14 s and d bosons between the U(5), O(6) and SU(3) limits: the lowest L = 8 level

In the interacting boson model of a nucleus, 14 bosons occupy one s and five d states. With n_d the number of d bosons, d̃_m = (−1)^m d_(−m) and T_k = [d† × d̃] coupled to rank k,
H = 50 n_d − Q·Q + 2 T₄·T₄, Q = d†s + s†d̃ − 0.6 (√7/2) T₂,
in units of the quadrupole strength. Bound E, the lowest energy with angular momentum L = 8.

After allowing for any numerical error, bounds are rounded outwards (lower ones down, upper ones up), and gaps come from the printed numbers. In the pair matrices, diagonal elements are rounded down, and the others away from zero.

Q = 0.4 Q′ + 0.6 Q″ mixes generators of O(6) and SU(3), so Q·Q = 0.4 Q′·Q′ + 0.6 Q″·Q″ − 0.42 T₂·T₂. In the labels σ of O(6) and τ of O(5), Q′·Q′ = σ(σ + 4) − τ(τ + 3), while Q″·Q″ = C/2 − 3L(L + 1)/8 with the SU(3) Casimir C = λ² + μ² + λμ + 3λ + 3μ, and T₂·T₂ = [4n_d(n_d + 5) − 4τ(τ + 3) + L(L + 1)]/14. Also T₄·T₄ = 18n_d(n_d + 5)/35 − [3τ(τ + 3) + L(L + 1)]/14. So at L = 8, H = f − 0.4 σ(σ + 4) − 0.3 C, with f = (1951/35) n_d + (201/175) n_d² − (26/175) τ(τ + 3) + 1413/175, and E is at least the sum of the parts' minima. This L allows τ = 4, 5, 6, 7, 8, … with n_d = τ, τ + 2, …, and f is least at n_d = 4, τ = 4. With σ ≤ 14 and C ≤ 28·31 (at λ = 28, μ = 0), E ≥ 42921/175 − 100.8 − 260.4 ≥ −115.94. The first two parts both conserve τ, and together are tridiagonal in n_d, since σ(σ + 4) = 14·18 − P†P with P = d̃·d̃ − s². At τ = 4 the diagonal is (31581/175, 311.72, 80249/175, 621, 139829/175, 173711/175) and the off-diagonal −0.4·(√2340, √3360, √3060, √1824, √420), with no eigenvalue below 177.63. Next, τ = 5 has none below 235.09, τ = 6 none below 295.39 and τ = 7 none below 358.51, nor do the remaining τ. So E ≥ 177.63 − 260.4 ≥ −82.77.

H is also a sum over 91 pairs, once one-body terms are shared among 13 partners. On the pair states (s², d²) of spin 0, (sd, d²) of spin 2 and d² of spin 4, the pair Hamiltonian, rounded so that its lowest eigenvalues can only fall, is [−0.7693, −4.4722; −4.4722, 13.9353], [1.613, 2.245; 2.245, 10.3225] and 7.6925, with lowest eigenvalues ≥ −2.0227, 1.0683 and 7.6925. So E ≥ 91·(−2.0227) ≥ −184.07. Fixing ⟨L·L⟩ = 72 gives −63.44. That optimum is no state, since its unrounded moments give ⟨|d†s − s†d̃|²⟩ ≈ −54 and ⟨T₃·T₃⟩ ≈ −1.1.

Squares of one-body operators can't be negative, so they can be subtracted from H first, as can any multiple of L·L − 72, which vanishes in this sector. The best choice, rounded, is O₁†·O₁ + 0.95 (L·L − 72), with O₁ = −0.5 d†s + 1.2 s†d̃ + 0.1 (√7/2) T₂. The pair matrices become [−0.2099, −1.7889; −1.7889, 24.9508], [0.0279, 2.1141; 2.1141, 15.6805] and −0.267, with lowest eigenvalues ≥ −0.3365, −0.2527 and −0.267. So E ≥ 91·(−0.3365) ≥ −30.63. Unrounded, the bound is −29.14. Reoptimized, it falls to −62.27 without the squares of rank 2, while any other one kind can be left out to these digits.

The lowest L = 8 states of the three symmetry limits, and diagonalization (351 states), give upper bounds. The relaxations' moments are uncertified.
source | bound on E | ⟨n_d⟩ | ⟨n_d²⟩ | ⟨Q·Q⟩ | ⟨T₄·T₄⟩
U(5) vibrator | ≤ 76.07 | 4.00 | 16.00 | 138.68 | 7.37
O(6) γ-soft rotor | ≤ 179.35 | 7.00 | 52.00 | 237.86 | 33.60
SU(3) rotor | ≤ 279.37 | 9.43 | 91.85 | 306.33 | 57.05
diagonalization | ≤ 41.16 | 4.63 | 22.35 | 213.58 | 11.66
with squares (40 ms) | ≥ −29.14 | 1.93 | 19.59 | 136.50 | 5.37
pairs and L·L (20 ms) | ≥ −63.44 | 1.99 | 27.82 | 186.11 | 11.67
So −29.14 ≤ E ≤ 41.16, with the lower bound from the unrounded squares, which aren't printed. Relative to the quadrupole energy 213.58, the gaps are 74% for the separate Casimirs, 58% for the tridiagonal bound, 49% for pairs with ⟨L·L⟩ fixed and 33% with squares. Those last two fix only the mean of L·L, and mixing 18/203 of the true L = 28 level into the L = 0 one meets that at the energy (18/203)·700.02 + (185/203)·(−95.94) ≈ −25.36, which no positivity condition could exclude.

Two lower bounds and the upper bound, for even L up to 8:
L | tridiagonal | with squares | E ≤
0 | −291.31 | −97.31 | −95.94
2 | −245.06 | −91.73 | −69.71
4 | −194.83 | −78.58 | −38.04
6 | −140.72 | −57.72 | −0.97
8 | −82.77 | −29.14 | 41.16
E(2) − E(0) lies between 4.21 and 27.60, and the ratio [E(4) − E(0)]/[E(2) − E(0)] between 0.66 and 13.76.